Casimir bounds for Fe₁₂ as a ring of 3 linked cubanes

All 12 sites are Fe³⁺ (s = 5/2). H = Σ J Sᵢ·Sⱼ over 21 bonds (model values, cm⁻¹):
J = 60 on 1–12, 4–5, 8–9
J = 10 on 1–2, 1–3, 1–4, 2–3, 2–4, 3–4, 5–6, 5–7, 5–8, 6–7, 6–8, 7–8, 9–10, 9–11, 9–12, 10–11, 10–12, 11–12
Bound E₀, the lowest of its 2.2×10⁹ energies, by splitting H into solvable pieces.

Bounds, including those in the coupled state's steps, are rounded outwards (lower ones down, upper ones up). Gaps, the slack and its shares come from the printed numbers.

If H is a sum of pieces, E₀ is at least the sum of their lowest eigenvalues. S(A) sums the spins on the sites A, so S(A)² = Σ s(s+1) + 2Σ Sᵢ·Sⱼ. Two such spins of sizes a and b, coupled to c (written a ⊗ b → c), have S(A)·S(B) = [c(c+1) − a(a+1) − b(b+1)]/2. Images are under the 48 symmetries generated by (10 11), (6 7), (2 3), (1 4)(5 12)(6 10)(7 11)(8 9) and (1 5 9)(2 6 10)(3 7 11)(4 8 12).

Minimizing each bond, E₀ ≥ −18×10×(5/2)×(5/2 + 1) − 3×60×(5/2)×(5/2 + 1) = −3150. That would need S₁·S(2,3,4,12) = −4×8.75 = −35, below its minimum −27.5.

A star is a site with some of its neighbours. A linear program shares the couplings among stars:
  10 S₁·S(2,12) ≥ −10×(5/2)×(5 + 1) = −150 [12 images]
  5 S₁·S(4,12) ≥ −5×(5/2)×(5 + 1) = −75; likewise S₄·S(1,5), S₅·S(4,8), S₈·S(5,9), S₉·S(8,12) and S₁₂·S(1,9)
  10 S₁·S₁₂ ≥ −10×(5/2)×(5/2 + 1) = −87.5; likewise S₄·S₅ and S₈·S₉
  10 S₂·S₃ ≥ −10×(5/2)×(5/2 + 1) = −87.5; likewise S₆·S₇ and S₁₀·S₁₁
Pairs in several pieces get their full J: 2×5 = 10 on 1–4; 5×10 + 2×5 = 60 on 1–12 (and pairs equivalent by symmetry). So E₀ ≥ −12×150 − 6×75 − 3×87.5 − 3×87.5 = −2775. No weights do better: ⟨Sᵢ·Sⱼ⟩ = −6.25 on 1–2, 1–3, 1–4, 2–4, 3–4, 5–6, 5–7, 5–8, 6–8, 7–8, 9–10, 9–11, 9–12, 10–12, 11–12; −8.75 on 1–12, 2–3, 4–5, 6–7, 8–9, 10–11 obeys all such inequalities at this energy. But it makes S(1,2,3,4)² = 35 + 2×(−5×6.25 − 8.75) = −45, below its minimum 0.

Adding triangles and tetrahedra:
  5 S(1,2,3,4)² ≥ 0; likewise S(5,6,7,8)² and S(9,10,11,12)²
  60 S₁·S₁₂ ≥ −60×(5/2)×(5/2 + 1) = −525; likewise S₄·S₅ and S₈·S₉
Subtract the squares' s(s+1) terms, 60×8.75 = 525. So E₀ ≥ −3×525 − 525 = −2100. Bicliques such as S(1,2)·S(3,4) gain nothing.

S(A)², S(B)² and S(A)·S(B) commute, so mixed pieces are solvable too, bonded or not:
  (153/16) S₁·S(2,3,4,12) + (73/32) S(2,3,4,12)² is least at 5/2 ⊗ 5 → 5/2: (153/16)×(−15) + (73/32)×30 = −75 [6 images]
  −(73/16) S(1,12)·S(2,3,4) + (327/32) S(1,12)² + (7/32) S(2,3,4)² is least at 1 ⊗ 15/2 → 17/2: −(73/16)×(15/2) + (327/32)×2 + (7/32)×(255/4) = 21/128 [6 images]
Pairs in several pieces get their full J: 153/16 + 73/16 + 7/16 − 73/16 = 10 on 1–2; 2×153/16 − 2×73/16 = 10 on 1–4; 73/16 − 73/16 = 0 on 1–5, 1–10; 2×327/16 + 2×153/16 = 60 on 1–12; 2×73/16 + 2×7/16 = 10 on 2–3 (and pairs equivalent by symmetry). Subtract the squares' s(s+1) terms, (2901/16)×(35/4) = 101535/64. So E₀ ≥ −6×75 + 6×21/128 − 101535/64 = −4071/2.

Any state's mean energy bounds E₀ from above. A collinear state with 2, 3, 5, 6, 9, 12 down frustrates 1–4, 2–3, 5–6, 7–8, 9–12, 10–11 and gives −3×375 − 12×62.5 + 6×62.5 = −1500. In a coupled state Sᵢ acts as gᵢS(A) (projection theorem), with g = 1 at first. Joining A to B adds the energy K times the product S(A)·S(B), where K = Σ J gᵢgⱼ over the bonds between them:
  S₂ with S₃, 5/2 ⊗ 5/2 → 0: product (0 − 8.75 − 8.75)/2 = −8.75, K = 10, energy −87.5.
  S₁₀ with S₁₁, 5/2 ⊗ 5/2 → 1: product (2 − 8.75 − 8.75)/2 = −7.75, K = 10, energy −77.5; g scales by 1/2 and 1/2.
  S₆ with S₇, 5/2 ⊗ 5/2 → 0: product (0 − 8.75 − 8.75)/2 = −8.75, K = 10, energy −87.5.
  S₈ with S(10,11), 5/2 ⊗ 1 → 7/2: product (15.75 − 8.75 − 2)/2 = 2.5, K = 0, energy 0; g scales by (8.75 + 2.5)/15.75 = 5/7 and 2/7.
  S(8,10,11) with S₉, 7/2 ⊗ 5/2 → 1: product (2 − 15.75 − 8.75)/2 = −11.25, K = 60×(5/7) + 2×10×(1/7) = 320/7, energy −3600/7; g scales by (15.75 − 11.25)/2 = 9/4 and −5/4.
  S₄ with S(8,9,10,11), 5/2 ⊗ 1 → 7/2: product (15.75 − 8.75 − 2)/2 = 2.5, K = 0, energy 0; g scales by (8.75 + 2.5)/15.75 = 5/7 and 2/7.
  S(4,8,9,10,11) with S₅, 7/2 ⊗ 5/2 → 1: product (2 − 15.75 − 8.75)/2 = −11.25, K = 60×(5/7) + 10×(45/98) = 2325/49, energy < −533.8; g scales by (15.75 − 11.25)/2 = 9/4 and −5/4.
  S(4,5,8,9,10,11) with S₁₂, 1 ⊗ 5/2 → 7/2: product (15.75 − 2 − 8.75)/2 = 2.5, K = 10×(−45/56) + 2×10×(81/392) = −765/196, energy −3825/392; g scales by (2 + 2.5)/15.75 = 2/7 and 5/7.
  S₁ with S(4,5,8…12), 5/2 ⊗ 7/2 → 1: product (2 − 8.75 − 15.75)/2 = −11.25, K = 10×(45/98) + 60×(5/7) = 2325/49, energy < −533.8.
So E₀ ≤ −2×87.5 − 77.5 − 3600/7 − 2×533.8 − 3825/392 < −1844.1, with S = 1 carried by S(1,4,5,8…12).

method | certified E₀ | relative gap to −1913.5
21 bonds | ≥ −3150.0 | 65%
+ 90 stars | ≥ −2775.0 | 45%
+ 15 triangles and tetrahedra | ≥ −2100.0 | 9.7%
+ 9 bicliques | ≥ −2100.0 | 9.7%
12 pieces as above | ≥ −2035.5 | 6.4%
SDP, ⟨O†O⟩ ≥ 0 for O linear in the spins (9 moments, <0.1 s) | ≥ −2100.1 | 9.8%
SDP, O quadratic (176 moments, 0.1 s) | ≥ −1920.3 | 0.36%
collinear | ≤ −1500.0 | 22%
coupled | ≤ −1844.1 | 3.6%
matrix-product state (80 multiplets kept, S = 0, 6 s) | ≤ −1913.5 | 0

Uncertified ⟨Sᵢ·Sⱼ⟩, averaged over images, in the matrix-product state (coupled state in brackets): 0.00 (−0.18) on 1–2, −4.63 (−4.11) on 1–4, −8.40 (−8.04) on 1–12, −8.75 (−8.42) on 2–3. The last split's slack, −1913.5 + 2035.5 = 122, divides among its pieces by how far their means in that state (from unrounded correlations) exceed their minima:
piece | mean | minimum | share with images
−4.5625 S(1,12)·S(2,3,4) + (327/32) S(1,12)² + (7/32) S(2,3,4)² | 10.6 | 21/128 | 51%
9.5625 S₁·S(2,3,4,12) + (73/32) S(2,3,4,12)² | −65.1 | −75 | 49%